Density-matrix bounds for quartet MgN as its bond stretches, (5e, 7o)

The bond length is set to r = 1.8, 2.1, 2.5, 3, 3.6, 4.2 and 5.3 Å. At each point H is the Coulomb Hamiltonian of 5 electrons in the 7 natural orbitals of a ⁴A₂ CASSCF/def2-SVP solution, with 7 inner orbitals (5 a₁, 1 b₁, 1 b₂) kept full. This finite model is defined by its integrals in double precision, and its lower bounds say nothing about the continuum.

Orbitals at 2.1 Å (C2v labels; main atomic weights; outer means beyond the valence shells):
1 (a₁): σ; N 2p 65%, Mg 3s 24%
2 (a₁): σ*; Mg 3s 65%, Mg 3p 18%
3 (b₁), 4 (b₂): N 2pπ
5 (a₁): σ*; Mg 3p 52%, N 2p 8%, non-valence 31%
6 (b₁), 7 (b₂): partly outer N pπ

E(r) is H's lowest quartet eigenvalue, in millihartree (mEh) from −253.847 hartree. The correlation energy will mean its depth below Φ, the high-spin determinant of these orbitals with most weight in that state. How do the lower bounds hold up along this path, and what do they prove about its shape?

Energy bounds are rounded outwards (lower ones down, upper ones up). The gaps and percentages that follow come from the printed numbers, and are rounded up where marked ≤.

⟨H⟩ is linear in the one- and two-electron density matrices (the moments), so its minimum under conditions that every state obeys is a lower bound, here certified in interval arithmetic. The minimizing moments are called the optimum. With annihilators a, occupations n = a†a and their total N, ⟨B†B⟩ ≥ 0 for any linear combination B of monomials aa (D), a†a† (Q) or a†a (G). For aaa (T1) or a†aa (T2), the three-electron terms cancel in ⟨B†B + BB†⟩ ≥ 0. With S_z = S = 3/2, the sum rules are ⟨X(N↑ − 4)⟩ = ⟨X(N↓ − 1)⟩ = ⟨XS₊⟩ = 0 for X = 1 or a†a.

Full CI gives the trial state Ψ (⁴A₂), which is numerically exact, so the gaps below are the lower bounds' own slack.
r | natural occupations | weight of Φ | correlation energy | E ≤
1.8 Å | 1.97 1.00 0.99 0.99 0.02 0.01 0.01 | 0.98 | 41.1 | −27.369
2.1 Å | 1.96 1.00 0.99 0.99 0.03 0.01 0.01 | 0.97 | 47.3 | −47.586
2.5 Å | 1.92 1.00 0.99 0.99 0.07 0.01 0.01 | 0.93 | 55.5 | −36.297
3 Å | 1.92 1.00 1.00 1.00 0.08 0.00 0.00 | 0.95 | 24.4 | −32.371
3.6 Å | 1.93 1.00 1.00 1.00 0.07 0.00 0.00 | 0.96 | 17.2 | −35.239
4.2 Å | 1.92 1.00 1.00 1.00 0.08 0.00 0.00 | 0.96 | 16.8 | −36.568
5.3 Å | 1.92 1.00 1.00 1.00 0.08 0.00 0.00 | 0.96 | 16.7 | −36.903

Lower bounds, with each gap as a share of the correlation energy:
r | DQ | DQG | DQG+T1 | DQG+T1+T2
1.8 Å | −121.4 (229%) | −28.100 (1.8%) | −27.734 (0.89%) | −27.375 (0.015%)
2.1 Å | −162.6 (243%) | −48.440 (1.8%) | −48.102 (1.1%) | −47.598 (0.025%)
2.5 Å | −205.6 (305%) | −37.269 (1.8%) | −36.755 (0.83%) | −36.312 (0.027%)
3 Å | −256 (917%) | −32.839 (1.9%) | −32.478 (0.44%) | −32.377 (0.025%)
3.6 Å | −297 (1522%) | −35.442 (1.2%) | −35.284 (0.26%) | −35.241 (≤ 0.012%)
4.2 Å | −324 (1711%) | −36.641 (0.43%) | −36.582 (0.083%) | −36.569 (≤ 0.0060%)
5.3 Å | −357 (1917%) | −36.913 (0.060%) | −36.905 (≤ 0.012%) | −36.904 (≤ 0.0060%)
mean seconds | 0.1 | 0.2 | 0.4 | 2.9

Next is the DQG optimum, uncertified. An eigenvalue is the least value of a condition's mean square over B with coefficients of norm 1 (– if above −10⁻⁵).
r | DQG gap | largest difference from Ψ's occupations | T1 eigenvalue | T2 eigenvalue | gap closed by T1
1.8 Å | 0.731 | 0.0012 | −0.00085 | −0.0011 | 50%
2.1 Å | 0.854 | 0.0020 | −0.00077 | −0.0011 | 40%
2.5 Å | 0.972 | 0.0032 | −0.00093 | −0.0013 | 53%
3 Å | 0.468 | 0.0027 | −0.00090 | −0.0014 | 77%
3.6 Å | 0.203 | 0.0010 | −0.00066 | −0.0014 | 78%
4.2 Å | 0.073 | 0.0006 | −0.00039 | −0.00074 | 81%
5.3 Å | 0.010 | 0.0002 | −0.00014 | −0.00081 | 80%

At 2.1 Å, Ψ has the leading weights |2111000⟩ 0.967, |1111100⟩ 0.0074, |0111200⟩ 0.0065 (digits are occupations of that point's natural orbitals, in order). The DQG optimum violates T1, for example on orbitals 1 [σ], 3 [N 2pπ], 5 [σ*] and 6 [partly outer N pπ]. Take B₁ = a₆↓a₆↑a₅↑, B₂ = a₆↑a₅↑a₃↓ and B₃ = a₆↑a₃↑a₁↓ (braces are anticommutators).
rounded mean of | Ψ | DQG
{B₁†, B₁} = n₅↑n₆↑n₆↓ + (1−n₅↑)(1−n₆↑)(1−n₆↓) = 1 − n₅↑ − n₆↑ − n₆↓ + n₅↑n₆↑ + n₅↑n₆↓ + n₆↑n₆↓ | 0.97405 | 0.97360
{B₂†, B₂} = n₃↓n₅↑n₆↑ + (1−n₃↓)(1−n₅↑)(1−n₆↑) | 0.97405 | 0.97352
{B₃†, B₃} = n₁↓n₃↑n₆↑ + (1−n₁↓)(1−n₃↑)(1−n₆↑) | 0.00070 | 0.00041
{B₁†, B₂} = [n₅↑n₆↑ − (1−n₅↑)(1−n₆↑)]a†₆↓a₃↓ = −(1 − n₅↑ − n₆↑)a†₆↓a₃↓ | 0.00000 | 0.00004
{B₁†, B₃} = −[n₆↑ + (1−n₆↑)]a†₅↑a†₆↓a₃↑a₁↓ = −a†₅↑a†₆↓a₃↑a₁↓ | 0.01512 | 0.01433
{B₂†, B₃} = [n₆↑ + (1−n₆↑)]a†₃↓a†₅↑a₃↑a₁↓ = a†₃↓a†₅↑a₃↑a₁↓ | −0.02100 | −0.02074
For B = B₁ − B₂ − 42B₃, the last column gives ⟨B†B + BB†⟩ = 0.97360 + 0.97352 + 1764×0.00041 − 2×0.00004 − 84×0.01433 − 84×0.02074 = −0.27560, against 0.14882 in Ψ. Alone, this 3×3 block gives E ≥ −48.430, closing 1.2% of the gap.

That optimum also violates T2, for example on orbitals 1 [σ], 2 [σ*], 3 [N 2pπ] and 6 [partly outer N pπ]. Take B₁ = a†₃↓a₃↑a₂↑ and B₂ = a†₁↓a₆↑a₃↑.
rounded mean of | Ψ | DQG
{B₁†, B₁} = n₂↑n₃↑(1−n₃↓) + (1−n₂↑)(1−n₃↑)n₃↓ = n₃↓ + n₂↑n₃↑ − n₂↑n₃↓ − n₃↑n₃↓ | 0.98685 | 0.98652
{B₂†, B₂} = (1−n₁↓)n₃↑n₆↑ + n₁↓(1−n₃↑)(1−n₆↑) | 0.00031 | 0.00013
{B₁†, B₂} = [n₃↑ + (1−n₃↑)]a†₁↓a†₂↑a₆↑a₃↓ = a†₁↓a†₂↑a₆↑a₃↓ | 0.01147 | 0.01446
In the last column the cross term's size exceeds the Cauchy–Schwarz limit √(0.98652×0.00013) = 0.01132. For B = B₁ − 49B₂, ⟨B†B + BB†⟩ = 0.98652 + 2401×0.00013 − 98×0.01446 = −0.11843, against 0.60710 in Ψ. Alone, this 2×2 block gains next to nothing.

At 2.5 Å, where the DQG gap is largest in mEh, Ψ has the leading weights |2111000⟩ 0.932, |1111100⟩ 0.044, |0111200⟩ 0.0095. The DQG optimum violates T2, for example on orbitals 1 [σ], 3 [N 2pπ], 5 [σ on Mg] and 6 [outer N pπ]. Take B₁ = a†₁↓a₆↑a₃↓ and B₂ = a†₅↑a₆↑a₃↑.
rounded mean of | Ψ | DQG
{B₁†, B₁} = (1−n₁↓)n₃↓n₆↑ + n₁↓(1−n₃↓)(1−n₆↑) = n₁↓ − n₁↓n₃↓ − n₁↓n₆↑ + n₃↓n₆↑ | 0.9446 | 0.9425
{B₂†, B₂} = n₃↑(1−n₅↑)n₆↑ + (1−n₃↑)n₅↑(1−n₆↑) | 0.0014 | 0.0008
{B₁†, B₂} = [n₆↑ + (1−n₆↑)]a†₃↓a†₅↑a₃↑a₁↓ = a†₃↓a†₅↑a₃↑a₁↓ | −0.0325 | −0.0335
In the last column the cross term's size exceeds the Cauchy–Schwarz limit √(0.9425×0.0008) = 0.0275. For B = B₁ + 21B₂, ⟨B†B + BB†⟩ = 0.9425 + 441×0.0008 − 42×0.0335 = −0.1117, against 0.1970 in Ψ. Alone, this 2×2 block gives E ≥ −37.260, closing 0.9% of the gap.

That optimum also violates T1, for example on orbitals 1 [σ], 3 [N 2pπ], 5 [σ on Mg] and 6 [outer N pπ]. Take B₁ = a₆↑a₅↑a₃↓ and B₂ = a₆↑a₃↑a₁↓.
rounded mean of | Ψ | DQG
{B₁†, B₁} = n₃↓n₅↑n₆↑ + (1−n₃↓)(1−n₅↑)(1−n₆↑) = 1 − n₃↓ − n₅↑ − n₆↑ + n₃↓n₅↑ + n₃↓n₆↑ + n₅↑n₆↑ | 0.94711 | 0.94634
{B₂†, B₂} = n₁↓n₃↑n₆↑ + (1−n₁↓)(1−n₃↑)(1−n₆↑) | 0.00124 | 0.00091
{B₁†, B₂} = [n₆↑ + (1−n₆↑)]a†₃↓a†₅↑a₃↑a₁↓ = a†₃↓a†₅↑a₃↑a₁↓ | −0.03250 | −0.03353
In the last column the cross term's size exceeds the Cauchy–Schwarz limit √(0.94634×0.00091) = 0.02935. For B = B₁ + 22B₂, ⟨B†B + BB†⟩ = 0.94634 + 484×0.00091 − 44×0.03353 = −0.08854, against 0.11727 in Ψ. Alone, this 2×2 block gives E ≥ −37.262, closing 0.7% of the gap.

One point's lower bound and another's upper bound enclose E(5.3 Å) − E(2.1 Å), which the trial energies put at 10.683.
conditions | at least | at most | width over that
DQG | −36.913 − (−47.586) = 10.673 | −36.903 − (−48.440) = 11.537 | 8.1%
DQG+T1 | −36.905 − (−47.586) = 10.681 | −36.903 − (−48.102) = 11.199 | 4.8%
DQG+T1+T2 | −36.904 − (−47.586) = 10.682 | −36.903 − (−47.598) = 10.695 | 0.12%
DQG proves that 2.1 Å is the lowest of these points in this orbital space, whereas DQ cannot rule out 1.8 Å, 2.5 Å, 3 Å, 3.6 Å, 4.2 Å or 5.3 Å.